Weighted cluster bounds for the pair-hopping model on the zigzag ladder at n = 1

Spin-½ electrons move on an infinite one-dimensional lattice. The bonds are of two types:
  α (first neighbours): j–(j+1), with t = 1, W = 2
  β (second neighbours): j–(j+2), with t = −0.5, W = 0.5
Each site has four bonds.

  H = Σ_bonds [−t T_ij − W P_ij] + Σ_sites U d_i,

with T_ij = Σ_σ (c†_iσ c_jσ + h.c.), n_i = n_i↑ + n_i↓, d_i = n_i↑ n_i↓ and P_ij = c†_i↑ c†_i↓ c_j↓ c_j↑ + h.c. Here U = −2. There is n = 1 electron per site, and e is the ground-state energy per site. How well do clusters of 2 to 8 sites bound e from below?

Bounds are rounded outwards (lower ones down, upper ones up), and levels are rounded down unless marked “about”. Unless stated otherwise, gaps and percentages come from the printed numbers.

Single bonds. Sharing each site's terms equally among its bonds writes H as a sum of two-site operators h.
  α, 1 per cell: h = −T_12 − 2 P_12 − 0.5(d_1 + d_2). Its covalent and even ionic singlets form [[0, −2], [−2, −2.5]]. With N = 0 to 4 electrons the lowest levels are 0, −1, −1.25 − 0.25√89 ≥ −3.6085, −1.5 and −1.
  β, 1 per cell: h = 0.5 T_12 − 0.5 P_12 − 0.5(d_1 + d_2). Its covalent and even ionic singlets form [[0, 1], [1, −1]]. The levels are 0, −0.5, −0.5 − 0.5√5 ≥ −1.6181, −1 and −1.
The minima add, so e ≥ −3.6085 − 1.6181 = −5.2266.

Upper bounds come from trial states. Uncorrelated sites, filled at random so as to minimize just the on-site terms, have energy −1. A BCS state (on-site pair amplitudes up to 0.43) gives e ≤ −2.6834. Matrix-product states of bond dimension 16, 40 and 100 give e ≤ −2.9091, −2.9143 and −2.9149. A gap is the distance from a lower bound to −2.9149, relative to the energy −1 + 2.9149 = 1.9149 gained over the uncorrelated sites.

Anderson's clusters. Averaging a ground state over the lattice's symmetries keeps its energy and gives equivalent terms equal means. So if a cluster operator h has the same total coefficient, for each type of term, as one cell of H − μ Σ n_i, then e − μ = ⟨h⟩, which is at least the lowest level λ of h over all sectors of particle number and Sᶻ. Each bound has its own best μ, and a cluster's means refer to a mixture of the lowest states of h with the right density. The table gives the lower bound on e when each total is shared equally, and when the shares are optimized.
row | sites | shape | bonds | largest sector | equal weights | optimized | gap | seconds
(a) | 0 1 2 | triangle | 2α 1β | 9 | −3.3879 | −3.3870 | 25% | <0.1
(b) | 0 1 2 3 | two triangles | 3α 2β | 36 | −3.3315 | −3.2102 | 15% | <0.1
(c) | 0 1 2 3 4 | three triangles | 4α 3β | 100 | −3.1349 | −3.0335 | 6.2% | 0.2
(d) | 0 1 2 3 4 5 | four triangles | 5α 4β | 400 | −3.1493 | −3.0163 | 5.3% | 0.5
(e) | 0 1 2 3 4 5 6 | five triangles | 6α 5β | 1225 | −3.0660 | −2.9726 | 3.0% | 1
(f) | 0 1 2 3 4 5 6 7 | six triangles | 7α 6β | 4900 | −3.0776 | −2.9687 | 2.8% | 10
With equal weights (d) and (f) each lose to some smaller cluster. Optimized, (c) with 5 sites beats every equal-weight row.

Number the sites as listed, from 1. Row (a) has bonds α 12 23, β 13. Its optimized weights, at μ = −1.572, round to
  h = −(T_12 + T_23)/2 + 0.5 T_13 − 2(P_12 + P_23)/2 − 0.5 P_13 − 1.055(d_1 + d_3)/2 − 0.945 d_2 + 0.885(n_1 + n_3)/2 + 0.687 n_2.
With 0, 1, 2, … electrons the lowest levels are about 0.00, −0.06, −1.815, −1.02, −1.815, 0.28, 1.14. The proved minimum gives e ≥ −1.8151 − 1.572 = −3.3871. A separate certificate, not shown, has less rounded coefficients, and its own minimum over all particle numbers gives −3.3870.

Row (c) has bonds α 12 23 34 45, β 13 24 35. Its optimized weights, at μ = −1.33, round to
  h = −0.23(T_12 + T_45)/2 − 0.77(T_23 + T_34)/2 + 0.33(T_13 + T_35)/2 + 0.17 T_24 − 0.65(P_12 + P_45)/2 − 1.35(P_23 + P_34)/2 − 0.4(P_13 + P_35)/2 − 0.1 P_24 + 0.85(d_1 + d_5)/2 − 0.76(d_2 + d_4)/2 − 2.09 d_3 − 0.39(n_1 + n_5)/2 + 0.54(n_2 + n_4)/2 + 1.18 n_3.
The levels are about 0.00, −0.23, −1.28, −1.43, −1.702, −1.705, −1.704, −1.41, −1.19, 0.18, 0.66. The proved minimum gives e ≥ −1.7046 − 1.33 = −3.0346. A separate certificate with less rounded coefficients gives −3.0335.

Row (d) has bonds α 12 23 34 45 56, β 13 24 35 46. Its optimized weights, at μ = −1.27, round to
  h = −0.14(T_12 + T_56)/2 − 0.49(T_23 + T_45)/2 − 0.37 T_34 + 0.2(T_13 + T_46)/2 + 0.3(T_24 + T_35)/2 − 0.3(P_12 + P_56)/2 − (P_23 + P_45)/2 − 0.7 P_34 − 0.21(P_13 + P_46)/2 − 0.29(P_24 + P_35)/2 + 0.44(d_1 + d_6)/2 − 0.16(d_2 + d_5)/2 − 2.28(d_3 + d_4)/2 − 0.2(n_1 + n_6)/2 + 0.16(n_2 + n_5)/2 + 1.31(n_3 + n_4)/2.
The levels are about 0.00, −0.14, −1.23, −1.34, −1.66, −1.715, −1.748, −1.718, −1.66, −1.29, −1.14, 0.15, 0.54. The proved minimum gives e ≥ −1.7481 − 1.27 = −3.0181. A separate certificate with less rounded coefficients gives −3.0163.

Row (e) has bonds α 12 23 34 45 56 67, β 13 24 35 46 57. In its certificate, at μ = −1.27, h is the sum over rows of the coefficient times the average of the operators.
operators | equal share | mean at equal shares (uncertified) | optimized coefficient, rounded
T_ij on α bonds, total −1:
  T_12, T_67 | 1/3 | 1.00 | −0.07
  T_23, T_56 | 1/3 | 0.60 | −0.33
  T_34, T_45 | 1/3 | 0.69 | −0.6
T_ij on β bonds, total 0.5:
  T_13, T_57 | 2/5 | −0.29 | 0.14
  T_24, T_46 | 2/5 | −0.20 | 0.22
  T_35 | 1/5 | −0.26 | 0.14
d_i, total −2:
  d_1, d_7 | 2/7 | 0.42 | 0.35
  d_2, d_6 | 2/7 | 0.44 | 0.26
  d_3, d_5 | 2/7 | 0.46 | −1.51
  d_4 | 1/7 | 0.44 | −1.1
P_ij on α bonds, total −2:
  P_12, P_67 | 1/3 | 0.67 | −0.29
  P_23, P_56 | 1/3 | 0.46 | −0.72
  P_34, P_45 | 1/3 | 0.54 | −0.99
P_ij on β bonds, total −0.5:
  P_13, P_57 | 2/5 | 0.40 | −0.17
  P_24, P_46 | 2/5 | 0.33 | −0.16
  P_35 | 1/5 | 0.38 | −0.17
n_i, total 1.27:
  n_1, n_7 | 2/7 | 0.95 | −0.17
  n_2, n_6 | 2/7 | 1.02 | −0.08
  n_3, n_5 | 2/7 | 1.03 | 0.89
  n_4 | 1/7 | 0.99 | 0.63
The levels are about 0.00, −0.11, −1.05, −1.14, −1.53, −1.59, −1.701, −1.702, −1.705, −1.59, −1.52, −1.08, −0.92, 0.19, 0.54. The proved minimum gives e ≥ −1.7052 − 1.27 = −2.9752. A separate certificate with less rounded coefficients gives −2.9726. Equal weights let ⟨T_12⟩ exceed ⟨T_23⟩ by 0.40, and the optimum brings both to about 0.69.

Reweighting (e) gains 0.0934, or 62% of its gap at equal weights. By the unrounded bounds of separate runs, reweighting only P_ij gives 42% of that gain, only T_ij gives 20%, only n_i gives 1% and only d_i gives 1%. Reweighting all but P_ij gives 79%, all but T_ij gives 65%, all but n_i gives 71% and all but d_i gives 74%.

The gap 0.0577 of (e) splits among the terms of H by the difference of their uncertified means:
term | coefficient per site | mean in the bound | in the best trial state | part of the gap
T_ij on α bonds | −1 | 0.6863 | 0.6729 | 0.0134
T_ij on β bonds | 0.5 | −0.2097 | −0.1802 | 0.0148
d_i | −2 | 0.4460 | 0.4475 | −0.0030
P_ij on α bonds | −2 | 0.5493 | 0.5381 | 0.0224
P_ij on β bonds | −0.5 | 0.3818 | 0.3619 | 0.0100
These approximate parts add up to 0.0576.

Result: −2.9687 ≤ e ≤ −2.9149, a gap of 2.8%. The lower bound comes from row (f), by a separate certificate that is not shown. The best mean-field energy found, −2.6834, is too high by 0.2315 to 0.2853.